H₄³⁺ as a triangle with a tail, lowest π state: a lower bound from the local energy, built term by term

An electron moves around these fixed nuclei, with positions (x, y, z) in bohr:
  1: charge 1 at (1.42, 0, 0)
  2: charge 1 at (−5.51, 4, 0)
  3: charge 1 at (−5.51, −4, 0)
  4: charge 1 at (9.6, 0, 0)
E is the lowest level that is odd in z. In atomic units, without the constant repulsion between the nuclei, H = −∇²/2 + V, where V is the sum over the nuclei of −(charge)/(distance from the nucleus). The lowest such state is χ = z times a positive function, as it has no nodes beyond those that its symmetry forces. Since ∇²χ = 0, ∇²(χf) = χΔf, where Δf = ∇²f + 2∇χ·∇f/χ.
A variational calculation with many Gaussians gives E ≈ −0.4847 (computed). The task is to prove a lower bound without a basis set.

Terms that are alike share a coefficient, and are written as sums:
  Σ is over all the nuclei
  Σ_A is over nucleus 1
  Σ_B is over nuclei 2 and 3
  Σ_C is over nucleus 4
  Σ_K is over the pairs (1, 2) and (1, 3), 8.0 apart
  Σ_L is over the pair (2, 3), 8.0 apart
  Σ_M is over the pair (1, 4), 8.2 apart
  Σ_T is over the triple (1, 2, 3)
Inside a sum, a, b and d are the electron's distances from the first, second and third nucleus. So |∇a| = 1 and Δa = 4/a, and c = ∇a·∇b is the cosine of the angle between the directions to the two nuclei. Also r² = x² + y² + z².

The local energy of φ = χ exp(−S) is
  W = Hφ/φ = V + ΔS/2 − |∇S|²/2.
For any state ψ of this symmetry, integration by parts gives ⟨ψ|H − W|ψ⟩ = ∫|∇ψ − ψ∇φ/φ|²/2 ≥ 0, so E ≥ inf W (Barta's inequality). Here S must be finite inside the region. It may have cusps, but no kink across a surface, which would add a delta function to W. W is concave in the coefficients of S, so optimizing them is a convex problem with one constraint for each configuration, and only a few constraints are active. Adding a multiple of f to S changes W at the rate Δf/2 − ∇S·∇f. It can raise the best bound by at most its coefficient times the sum of these rates, weighted by the active constraints' Lagrange multipliers. Limits are for ε → 0⁺. Where W diverges, the constraint is that its leading coefficient is not negative, and the rates are those of that coefficient. The rates use the printed coefficients. Multipliers and optimized values are only computed. The multipliers add up to 1, apart from those where W diverges, and negligible ones are left out. “Proved” means that W ≥ the bound was verified for all configurations by interval arithmetic on boxes, with 1/r as a coordinate far away, and with each pole bounded through its coefficient. Proved bounds are rounded down, and the gaps and their percentages come from the bounds and E as printed.

Start with S = α Σ_A(a) + β Σ_B(a) + γ Σ_C(a), a product of orbitals on all the nuclei. W's poles at the nuclei must not be negative, so α ≥ 1/2, β ≥ 1/2 and γ ≥ 1/2. But far away all the ∇a are parallel, so |∇S|² tends to at least 4, and the best bound is only −2. S needs each cusp only near its own nucleus.

Each new term comes from a scan of simple ones, with additive constants sized from the variational calculation. Every candidate in turn is added, with all the coefficients roughly optimized, and one is picked by how close its bound comes to the computed E, with a penalty for a long formula. The other candidates shown are sampled afterwards, favouring those that gain, but leaving out any that beat it or nearly tie. Pairs of the candidates shown are tried too, though some may be skipped. A pair is kept only if it looks clearly better than those tried that include the term picked and have no tiny coefficient. The search also tries dropping a term that it added earlier, or changing any additive constant in it. These tries are reported only when they are adopted.

Round 1. About 220 candidates are tried for a term δf, including these:
  f = Σ_A(ln(50 + a²)), Δf = Σ_A(10/(50 + a²) − 4a²/(50 + a²)²).
  f = Σ_B(ln(10 + a)), Δf = Σ_B(4/(a(10 + a)) − 1/(10 + a)²).
  f = Σ_M(ln(5 + ab)), Δf = Σ_M(4a/(b(5 + ab)) + 4b/(a(5 + ab)) + 2c/(5 + ab) − a²/(5 + ab)² − b²/(5 + ab)² − 2abc/(5 + ab)²).
  f = x/(5 + r²), Δf = 8r²x/(5 + r²)³ − 14x/(5 + r²)².
  f = ln(2 Σ_A(exp(−0.25a)) + Σ_B(exp(−0.25a)) + Σ_C(exp(−0.25a))).
  f = Σ_A(√(50 + a²)), Δf = Σ_A(5/√(50 + a²) − a²/((50 + a²)√(50 + a²))).
  f = x/(20 + r²), Δf = 8r²x/(20 + r²)³ − 14x/(20 + r²)².
With all the coefficients optimized again:
  f | best δ | bound
  Σ_A(ln(50 + a²)) | no gain (meaning under about 1% of what is left to gain)
  Σ_B(ln(10 + a)) | 20 | −1.282
  Σ_M(ln(5 + ab)) | 3.4 | −0.802
  x/(5 + r²) | no gain
  ln(2 Σ_A(exp(−0.25a)) + Σ_B(exp(−0.25a)) + Σ_C(exp(−0.25a))) | −2.7 | −0.494
  Σ_A(√(50 + a²)) | −2.1 | −0.583
  x/(20 + r²) | no gain
Keep ln(2 Σ_A(exp(−0.25a)) + Σ_B(exp(−0.25a)) + Σ_C(exp(−0.25a))), so that S = α Σ_A(a) + β Σ_B(a) + γ Σ_C(a) + δ ln(2 Σ_A(exp(−0.25a)) + Σ_B(exp(−0.25a)) + Σ_C(exp(−0.25a))).
With δ = −2.66, γ = 0.05, β = 0.06 and α = −0.03, E ≥ −0.4948 is proved, which leaves a gap of 0.010 to the computed E.
At the optimum, the active constraints are:
  (1) (0.9, 0, 3.3), 3.3 from nucleus 1: multiplier 0.85
  (2) (−6, 5.6, 0), 1.7 from nucleus 2: multiplier 0.08
  (3) (−2.9, 0, 3.3), 5.4 from nucleus 1: multiplier 0.07

Round 2. About 210 candidates are tried for a term ηf, including these:
  f = ln(Σ_A(exp(−0.25a)) + 0.5 Σ_B(exp(−0.25a)) + Σ_C(exp(−0.25a))).
  f = Σ_K(ln(a² + b²)), Δf = Σ_K(20/(a² + b²) − 4a²/(a² + b²)² − 4b²/(a² + b²)² − 8abc/(a² + b²)²).
  f = Σ_B(1/(50 + a²)), Δf = Σ_B(8a²/(50 + a²)³ − 10/(50 + a²)²).
  f = Σ_M(ab/(1 + a + b)), Δf = Σ_M(4a/(b(1 + a + b)) + 4b/(a(1 + a + b)) + 2c/(1 + a + b) − 2a(3 + c)/(1 + a + b)² − 2b(3 + c)/(1 + a + b)² + 4ab(1 + c)/(1 + a + b)³).
  f = 1/Σ(1/(2 + a)), for which, with m for the sum, ∇m = Σ((−1/(2 + a)²)∇a), Δm = Σ(2/(2 + a)³ − 4/(a(2 + a)²)) and Δf = 2|∇m|²/m³ − Δm/m².
  f = (x³ − 3xy²)/(50 + r²)², Δf = −44x³/(50 + r²)³ + 132xy²/(50 + r²)³ + 24r²x³/(50 + r²)⁴ − 72r²xy²/(50 + r²)⁴.
With all the coefficients optimized again:
  f | rates at (1), (2), (3) | weighted sum | best η | bound
  ln(Σ_A(exp(−0.25a)) + 0.5 Σ_B(exp(−0.25a)) + Σ_C(exp(−0.25a))) | 0.0056, −0.034, 0.0046 | 0.0024 | 3.0 | −0.4912
  Σ_K(ln(a² + b²)) | −0.011, −0.19, 0.054 | −0.021 | −0.066 | −0.4938
  Σ_B(1/(50 + a²)) | 0.00023, −0.00025, −0.00031 | 0.00015 | 19 | −0.4932
  Σ_M(ab/(1 + a + b)) | −0.0080, −0.24, −0.017 | −0.027 | −0.070 | −0.4930
  1/Σ(1/(2 + a)) | −0.016, 0.074, −0.0018 | −0.0078 | −0.12 | −0.4939
  (x³ − 3xy²)/(50 + r²)² | −0.000060, −0.0083, 0.0015 | −0.00061 | −0.56 | −0.4944
Keep ln(Σ_A(exp(−0.25a)) + 0.5 Σ_B(exp(−0.25a)) + Σ_C(exp(−0.25a))), so that S = α Σ_A(a) + β Σ_B(a) + γ Σ_C(a) + δ ln(2 Σ_A(exp(−0.25a)) + Σ_B(exp(−0.25a)) + Σ_C(exp(−0.25a))) + η ln(Σ_A(exp(−0.25a)) + 0.5 Σ_B(exp(−0.25a)) + Σ_C(exp(−0.25a))).
With η = 3, δ = −5.61, γ = 0.1, β = 0.0687 and α = −0.075, E ≥ −0.4915 is proved, which leaves a gap of 0.0068.
At the optimum, the active constraints are:
  (1) (0.9, 0, 3.2), 3.2 from nucleus 1: multiplier 0.44
  (2) (−2.5, 0, 3.3), 5.1 from nucleus 1: multiplier 0.38
  (3) (−7, 5.7, 0), 2.3 from nucleus 2: multiplier 0.09
  (4) (4.3, 0, 3.3), 4.4 from nucleus 1: multiplier 0.09
  (5) (1.42 + ε, 0, 0), on nucleus 1: εW → 2α − 0.417δ − 0.395η − 1 (to three digits), multiplier 0.01

Round 3. About 210 candidates are tried for a term ζf, including these:
  f = Σ_L(ln(20 + (a − b)²)), Δf = Σ_L(8(a − b)/(a(20 + (a − b)²)) − 8(a − b)/(b(20 + (a − b)²)) + 4(1 − c)/(20 + (a − b)²) + 8(a − b)²(c − 1)/(20 + (a − b)²)²).
  f = y²/(50 + r²)², Δf = 2/(50 + r²)² − 36y²/(50 + r²)³ + 24r²y²/(50 + r²)⁴.
  f = x²y²/(5 + r²)², Δf = 2x²/(5 + r²)² + 2y²/(5 + r²)² − 52x²y²/(5 + r²)³ + 24r²x²y²/(5 + r²)⁴.
  f = x²y²/(50 + r²)², Δf = 2x²/(50 + r²)² + 2y²/(50 + r²)² − 52x²y²/(50 + r²)³ + 24r²x²y²/(50 + r²)⁴.
  f = Σ_T(1/(a + b + d)).
  f = Σ_K((a − b)²/(a + b)²), Δf = Σ_K(8(a − b)/(a(a + b)²) − 8(a − b)/(b(a + b)²) + 4(1 − c)/(a + b)² − 8(a − b)²/(a(a + b)³) − 8(a − b)²/(b(a + b)³) + 12(1 + c)(a − b)²/(a + b)⁴).
  f = z²/(20 + r²)², Δf = 6/(20 + r²)² − 36z²/(20 + r²)³ + 24r²z²/(20 + r²)⁴.
With all the coefficients optimized again:
  f | rates at (1), (2), (3), (4), (5) | weighted sum | best ζ | bound
  Σ_L(ln(20 + (a − b)²)) | 0.048, 0.089, −0.11, 0.026, 0 | 0.047 | 0.040 | −0.4899
  y²/(50 + r²)² | 0.00027, 0.00022, −0.000089, 0.00016, 0 | 0.00021 | 4.1 | −0.4905
  x²y²/(5 + r²)² | 0.0031, 0.013, −0.032, 0.016, 0 | 0.0049 | no gain
  x²y²/(50 + r²)² | 0.00022, 0.0014, −0.021, 0.0029, 0 | −0.0010 | −0.22 | −0.4911
  Σ_T(1/(a + b + d)) | 0.00063, −0.00041, 0.0026, 0.0015, −0.0078 | 0.00041 | 1.9 | −0.4908
  Σ_K((a − b)²/(a + b)²) | 0.029, 0.037, −0.0056, 0.026, −2.0 | 0.0087 | no gain
  z²/(20 + r²)² | −0.0028, −0.0011, 0.00029, 0.00013, 0 | −0.0016 | −1.1 | −0.4902
Keep Σ_L(ln(20 + (a − b)²)), so that S = α Σ_A(a) + β Σ_B(a) + γ Σ_C(a) + δ ln(2 Σ_A(exp(−0.25a)) + Σ_B(exp(−0.25a)) + Σ_C(exp(−0.25a))) + η ln(Σ_A(exp(−0.25a)) + 0.5 Σ_B(exp(−0.25a)) + Σ_C(exp(−0.25a))) + ζ Σ_L(ln(20 + (a − b)²)).
With ζ = 0.04, η = 3.3, δ = −6, γ = 0.11, β = 0.066 and α = −0.097, E ≥ −0.49 is proved, which leaves a gap of 0.0053.
At the optimum, the active constraints are:
  (1) (0.2, 1.2, 2.9), 3.4 from nucleus 1: multiplier 0.8
  (2) (4.5, 3.5, 0), 4.7 from nucleus 1: multiplier 0.1
  (3) (−7, 5.8, 0), 2.3 from nucleus 2: multiplier 0.1

Round 4. About 210 candidates are tried for a term κf, including these:
  f = Σ_L(1/(a + b)), Δf = Σ_L(−4/(a(a + b)²) − 4/(b(a + b)²) + 4(1 + c)/(a + b)³).
  f = Σ_B(a²/(10 + a)), Δf = Σ_B(10/(10 + a) − 8a/(10 + a)² + 2a²/(10 + a)³).
  f = (x³ − 3xy²)/(5 + r²)², Δf = −44x³/(5 + r²)³ + 132xy²/(5 + r²)³ + 24r²x³/(5 + r²)⁴ − 72r²xy²/(5 + r²)⁴.
  f = (x³ − 3xy²)/(20 + r²)², Δf = −44x³/(20 + r²)³ + 132xy²/(20 + r²)³ + 24r²x³/(20 + r²)⁴ − 72r²xy²/(20 + r²)⁴.
With all the coefficients optimized again:
  f | rates at (1), (2), (3) | weighted sum | best κ | bound
  Σ_L(1/(a + b)) | 0.00028, 0.0015, 0.0047 | 0.00084 | 1.5 | −0.4888
  Σ_B(a²/(10 + a)) | 0.12, −0.45, −0.26 | 0.025 | 0.083 | −0.4887
  (x³ − 3xy²)/(5 + r²)² | 0.0028, 0.022, −0.0071 | 0.0037 | 0.029 | −0.4898
  (x³ − 3xy²)/(20 + r²)² | 0.00059, 0.013, −0.0067 | 0.0011 | no gain
Keep Σ_B(a²/(10 + a)), so that S = α Σ_A(a) + β Σ_B(a) + γ Σ_C(a) + δ ln(2 Σ_A(exp(−0.25a)) + Σ_B(exp(−0.25a)) + Σ_C(exp(−0.25a))) + η ln(Σ_A(exp(−0.25a)) + 0.5 Σ_B(exp(−0.25a)) + Σ_C(exp(−0.25a))) + ζ Σ_L(ln(20 + (a − b)²)) + κ Σ_B(a²/(10 + a)).
With κ = 0.08, ζ = 0.04, η = 2.9, δ = −5.7, γ = 0.115, β = 0.0134 and α = −0.114, E ≥ −0.4889 is proved, which leaves a gap of 0.0042.
At the optimum, the active constraints are:
  (1) (0.4, 1.5, 3.2), 3.7 from nucleus 1: multiplier 0.5
  (2) (−2.2, 1, 2.5), 4.5 from nucleus 1: multiplier 0.25
  (3) (3.1, 2.7, 4.1), 5.2 from nucleus 1: multiplier 0.19
  (4) (−5.9, 5.5, 0), 1.5 from nucleus 2: multiplier 0.06
  (5) (1.42 + ε, 0, 0), on nucleus 1: εW → 2α − 0.417δ − 0.395η − 1 (to three digits), multiplier 0.021

Round 5. About 200 candidates are tried for a term νf, including these:
  f = Σ_C(ln(3 + a)), Δf = Σ_C(4/(a(3 + a)) − 1/(3 + a)²).
  f = Σ_C(1/(20 + a²)), Δf = Σ_C(8a²/(20 + a²)³ − 10/(20 + a²)²).
  f = x/(5 + r²).
  f = Σ_A(1/(20 + a²)), Δf = Σ_A(8a²/(20 + a²)³ − 10/(20 + a²)²).
With all the coefficients optimized again:
  f | rates at (1), (2), (3), (4), (5) | weighted sum | best ν | bound
  Σ_C(ln(3 + a)) | −0.0016, −0.0033, 0.0037, −0.020, 0 | −0.0021 | −0.38 | −0.4881
  Σ_C(1/(20 + a²)) | 0.00014, 0.00011, 0.000089, 0.00018, 0 | 0.00013 | 9.4 | −0.4877
  x/(5 + r²) | −0.0012, 0.019, 0.0017, −0.0053, 0 | 0.0042 | 0.067 | −0.4886
  Σ_A(1/(20 + a²)) | 0.00048, −0.00014, 0.0019, 0.00092, 0 | 0.00062 | 2.5 | −0.4884
Keep Σ_C(1/(20 + a²)), so that S = α Σ_A(a) + β Σ_B(a) + γ Σ_C(a) + δ ln(2 Σ_A(exp(−0.25a)) + Σ_B(exp(−0.25a)) + Σ_C(exp(−0.25a))) + η ln(Σ_A(exp(−0.25a)) + 0.5 Σ_B(exp(−0.25a)) + Σ_C(exp(−0.25a))) + ζ Σ_L(ln(20 + (a − b)²)) + κ Σ_B(a²/(10 + a)) + ν Σ_C(1/(20 + a²)).
With ν = 9, κ = 0.103, ζ = 0.03, η = 2.46, δ = −5.313, γ = 0.122, β = −0.0003 and α = −0.1203, E ≥ −0.4879 is proved, which leaves a gap of 0.0032.

In all, S = −0.1203 Σ_A(a) − 0.0003 Σ_B(a) + 0.122 Σ_C(a) − 5.313 ln(2 Σ_A(exp(−0.25a)) + Σ_B(exp(−0.25a)) + Σ_C(exp(−0.25a))) + 2.46 ln(Σ_A(exp(−0.25a)) + 0.5 Σ_B(exp(−0.25a)) + Σ_C(exp(−0.25a))) + 0.03 Σ_L(ln(20 + (a − b)²)) + 0.103 Σ_B(a²/(10 + a)) + 9 Σ_C(1/(20 + a²))
gives E ≥ −0.4879. The gap is 0.66% of the binding energy, −E.